The spin population of C3 in [OCHCHCHCHCHCHO]⁻ from energy bounds alone

C₆H₆O₂⁻ is the planar all-trans zigzag O–CH–CH–CH–CH–CH–CH–O, numbered 1 to 8 in that order. Its chain bonds lie in the yz plane at ±30° to +y, with the even atoms towards +z, and all its angles are 120°. Its bonds, and their symmetric copies, are O1–C2 = 1.25, C2–C3 = 1.43, C3–C4 = 1.41, C4–C5 = 1.41 and C–H = 1.09 Å. Ĥ is the Coulomb Hamiltonian of 9 π electrons (50 more are frozen) in 8 orbitals: π₁² π₂² π₃² π₄² π₅¹ of Hartree–Fock (ROHF) in cc-pVDZ, and the 3 virtual π combinations closest to the STO-3G space. Its rounded integrals define a finite-basis problem, not the continuum one. Energies are in mEh, with totals counted from E(ROHF) = −380.407 Eh. The spin-averaged Fock levels are π₁ −364 (21% each on O1 and O8), π₂ −355 (26% each on O1 and O8), π₃ −275 (26% each on C4 and C5), π₄ −160 (29% each on C3 and C6), π₅ 77 (19% each on C3 and C6), π₆ 379 (22% each on C2 and C7), π₇ 491 (26% each on C2 and C7) and π₈ 564 (22% each on C4 and C5). Percentages are uncertified weights of orbitals on atoms and, below, of vectors in excitations i → a of the ROHF determinant (only the largest are listed).

ψ is the lowest of 1176 ²Au states (in C₂h), and A is the spin population of C3, n↑ − n↓ on that atom for the largest S_z, averaged over its C₂h images. Operators are projected on these states. Atomic orbitals are the valence STO-3G functions, projected on the active orbitals and Löwdin-orthogonalized. Enclose ⟨A⟩ in ψ from the concavity of the lowest energy of Ĥ + λA, using a sharp floor under the second level and these trial states, found anew at each λ in fixed orbitals: configuration interaction truncated by excitation rank. Bounds are rounded outwards. Widths are taken from the printed bounds; other table entries, intermediate steps and diagnostics use unrounded values.

As exceptions, the worked example's bounds on ⟨A⟩, its δ, each λ* and ratios quoted in the text come from the printed numbers. The Ritz bound U is rounded up, and Temple's L down.

The ROHF value is 0.189. A's spectrum lies between A₋ = −1 and A₊ = 1. With ψ as a trial state, the lowest ²Au level of Ĥ + λ(A − 0.19) obeys E₀(λ) ≤ E₀(0) + λ(⟨A⟩ − 0.19). So ⟨A⟩ is enclosed by a Ritz bound U ≥ E₀(0) and Temple's L = E − σ²/(β − E) ≤ E₀(±λ), where E and σ are a trial state's mean energy and spread. β is the second level (at λ = 0, 62% π₃ → π₅) rounded down, and is proved by an untimed Cholesky factorization after lifting the lowest state. λ is in mEh.

CISDT (492 functions) has U = −64.1. At λ = 200, L = −78.05 − 63.535²/(75 + 78.05) ≈ −104.5, so ⟨A⟩ ≥ 0.19 + (−104.5 + 64.1)/200 ≈ −0.02. At λ = −200, L = −85.06 − 65.240²/(140 + 85.06) ≈ −104.0, so ⟨A⟩ ≤ 0.19 + (−64.1 + 104.0)/200 ≈ 0.39.
λ | E | σ | β | L | ⟨A⟩
−1000 | −332.8 | 89.6 | −138 | −374.0 | ≤ 0.50
−500 | −160.5 | 73.6 | 61 | −185.0 | ≤ 0.44
−200 | −85.1 | 65.2 | 140 | −104.0 | ≤ 0.39
−100 | −70.6 | 63.0 | 140 | −89.5 | ≤ 0.45
−50 | −66.3 | 62.2 | 134 | −85.7 | ≤ 0.63
0 | −64.2 | 61.7 | 125 | −84.3 | –
50 | −64.4 | 61.5 | 115 | −85.5 | ≥ −0.24
100 | −66.8 | 61.8 | 103 | −89.4 | ≥ −0.07
200 | −78.0 | 63.5 | 75 | −104.5 | ≥ −0.02
500 | −146.8 | 75.8 | −24 | −193.7 | ≥ −0.07
1000 | −313.4 | 105 | −215 | −424.4 | ≥ −0.18

Summed over excited states, the uncertified curvature −E₀″(0) is χ = 2×0.0673²/192 (62% π₃ → π₅) + 2×0.296²/236 (28% π₅ → π₇) + 2×0.0870²/325 (59% π₄ → π₆) + 2×0.0886²/505 (23% π₄ → π₈) + … ≈ 0.000928. If the uncertainty δ = U − L(0) = 20.2 and χ stayed constant, ±λ would give a width of 2δ/λ + χλ, which is least, 0.39, at λ* = √(40.4/0.000928) ≈ 210. Of the actual 0.41, rounding aside, about 51% comes from the errors of L, 44% from curvature and the rest from the error of U. Upper bounds E cannot replace L: doing so at λ = ±0.2 would claim [0.20901, 0.20920], and miss the true 0.20931.

For each trial space, trying round λ in a range set by λ*, the excitation gap and A's spread, and with the width in units of 0.0201, the distance from ROHF's 0.1892 to the uncertified true 0.2093:
trial | dimension | ms each | δ | λ* | best λ tried | lower | upper | width
ROHF | 1 | <0.1 | 460 | 1000 | ±200 | A₋ | A₊ | 100
CIS | 16 | 0.2 | 380 | 900 | 500, −1000 | A₋ | A₊ | 100
CISD | 140 | 1 | 31 | 260 | ±200 | −0.14 | 0.50 | 32
CISDT | 492 | 12 | 20 | 210 | ±200 | −0.02 | 0.39 | 20
CISDTQ | 919 | 70 | 0.76 | 40 | ±50 | 0.169 | 0.249 | 4.0
CISDTQ5 | 1132 | 130 | 0.26 | 24 | ±20 | 0.186 | 0.232 | 2.3
CISDTQ56 | 1174 | 160 | 3.1×10⁻⁵ | 0.26 | ±0.2 | 0.20906 | 0.20957 | 0.025

From CISDT to CISDTQ56, δ shrinks 650000-fold and the width 800-fold. The ROHF value, 0.189247, is first excluded by CISDTQ56, and that proves that correlation in this space raises ⟨A⟩ by 0.01981 to 0.02033. ⟨A⟩ is positive, as CISDTQ is the first to prove. Of the uncertified shift, 0.0201, changes of spin occupation (chiefly π₃ +0.014, π₅ −0.050, π₆ +0.006, π₇ +0.008 and π₈ +0.008) supply −0.0038. The other 0.0239 is off-diagonal, A_pq times the spin density matrix, with its largest terms from π₃–π₅ (2×0.136×0.0740 ≈ 0.020), π₄–π₈ (2×0.217×0.0245 ≈ 0.011) and π₃–π₇ (2×0.116×(−0.0310) ≈ −0.0072).

Varying C2–C3, with new orbitals but λ kept near its best value above, CISDTQ56 gives:
C2–C3 | ROHF value | β − U | δ | λ | lower | upper
1.30 Å | 0.167 | 180 | 1.6×10⁻⁶ | ±0.1 | 0.17925 | 0.17937
1.43 Å | 0.189 | 191 | 3.1×10⁻⁵ | ±0.2 | 0.20906 | 0.20957
1.60 Å | 0.217 | 200 | 9.4×10⁻⁵ | ±0.5 | 0.24721 | 0.24809
1.70 Å | 0.234 | 197 | 0.00012 | ±0.5 | 0.26993 | 0.27093

So ⟨A⟩ rises at each step from 1.30 Å to 1.70 Å.